Energy bounds for the spin-3/2 transverse-field Ising chain with period-doubling bonds

An infinite chain has spins Sₙ of length 3/2 (ħ = 1). A bond of type A adds −0.5 SˣₙSˣₙ₊₁ to H, and one of type B adds −SˣₙSˣₙ₊₁. Each site adds −0.75 Sᶻₙ. The letters are those of the infinite word that A → AB, B → AA generates. Bound the ground-state energy per site, e.

Bounds are rounded outwards (lower ones down, upper ones up). Gaps come from the printed bounds.

The word begins ABAAABABABAAABAAABAAABAB. The letter counts transform by [[1, 2], [1, 0]], with leading eigenvalue 2, so A and B have frequencies 2/3 and 1/3. Counting longer words in the substituted ones gives theirs likewise. Share each term equally among the windows of three spins that hold it. H is the sum of the windows' operators, so e is at least the mean of their lowest levels.

bonds | frequency | operator | lowest level
AA | 1/3 | −0.25 Sˣ₁Sˣ₂ − 0.25 Sˣ₂Sˣ₃ − 0.25 Sᶻ₁ − 0.25 Sᶻ₂ − 0.25 Sᶻ₃ | −1.4338
AB | 1/3 | −0.25 Sˣ₁Sˣ₂ − 0.5 Sˣ₂Sˣ₃ − 0.25 Sᶻ₁ − 0.25 Sᶻ₂ − 0.25 Sᶻ₃ | −1.9086
BA | 1/3 | −0.5 Sˣ₁Sˣ₂ − 0.25 Sˣ₂Sˣ₃ − 0.25 Sᶻ₁ − 0.25 Sᶻ₂ − 0.25 Sᶻ₃ | −1.9086

So e ≥ −1.7504.

On four spins equal shares give −1.7492. Shares may depend on the word, if they still add up along the chain. These optimized and rounded ones do better:

bonds | frequency | operator | lowest level
AAA | 1/6 | −0.1 Sˣ₁Sˣ₂ − 0.3 Sˣ₂Sˣ₃ − 0.1 Sˣ₃Sˣ₄ − 0.05 Sᶻ₁ − 0.35 Sᶻ₂ − 0.3 Sᶻ₃ − 0.05 Sᶻ₄ | −1.4185
AAB | 1/6 | −0.1 Sˣ₁Sˣ₂ − 0.4 Sˣ₂Sˣ₃ − 0.5 Sˣ₃Sˣ₄ − 0.05 Sᶻ₁ − 0.4 Sᶻ₂ − 0.45 Sᶻ₃ − 0.25 Sᶻ₄ | −2.5969
ABA | 1/3 | 0 | 0.0000
BAA | 1/6 | −0.5 Sˣ₁Sˣ₂ − 0.4 Sˣ₂Sˣ₃ − 0.1 Sˣ₃Sˣ₄ − 0.25 Sᶻ₁ − 0.45 Sᶻ₂ − 0.35 Sᶻ₃ − 0.05 Sᶻ₄ | −2.5612
BAB | 1/6 | −0.5 Sˣ₁Sˣ₂ − 0.5 Sˣ₂Sˣ₃ − 0.5 Sˣ₃Sˣ₄ − 0.25 Sᶻ₁ − 0.5 Sᶻ₂ − 0.5 Sᶻ₃ − 0.25 Sᶻ₄ | −3.7528

So e ≥ −1.7216.

From above, cut the chain into blocks in symmetrized ground states, so that cut bonds average to zero. For example, open blocks have ground energies −2.360 for A, −2.866 for B, −5.026 for AAA, −5.774 for AAB, −5.861 for ABA and −6.566 for BAB. Optimized cuts give e ≤ −1.348 for blocks of up to 2 spins, −1.509 for 4, −1.579 for 6 and −1.630 for 8. With up to six, the main blocks are BAAAB (28% of the spins), BABAB (21%) and AABAA (19%). After 10 substitutions A and B become blocks of 1024 and 1024 spins that tile the chain with the frequencies of A and B. On them, matrix-product states of bond dimension 16 have energies of at most −1759.77 and −1759.77, so the mean energy over the mean length gives e ≤ −1.7185.

In the optimized lower bounds below, each window may pass to the next any operator on their common spins, which can beat the shares printed above. A gap is the distance to −1.7185, as a fraction of |e| ≈ 1.7185.

spins | words | equal shares | gap | optimized | gap | time
3 | 3 | −1.7504 | 1.9% | −1.7225 | 0.23% | 0.2 s
4 | 5 | −1.7492 | 1.8% | −1.7200 | 0.087% | 17 s

Hence −1.7200 ≤ e ≤ −1.7185. The lower bound comes from the optimized windows of four spins in this table, by a separate certificate that is not printed.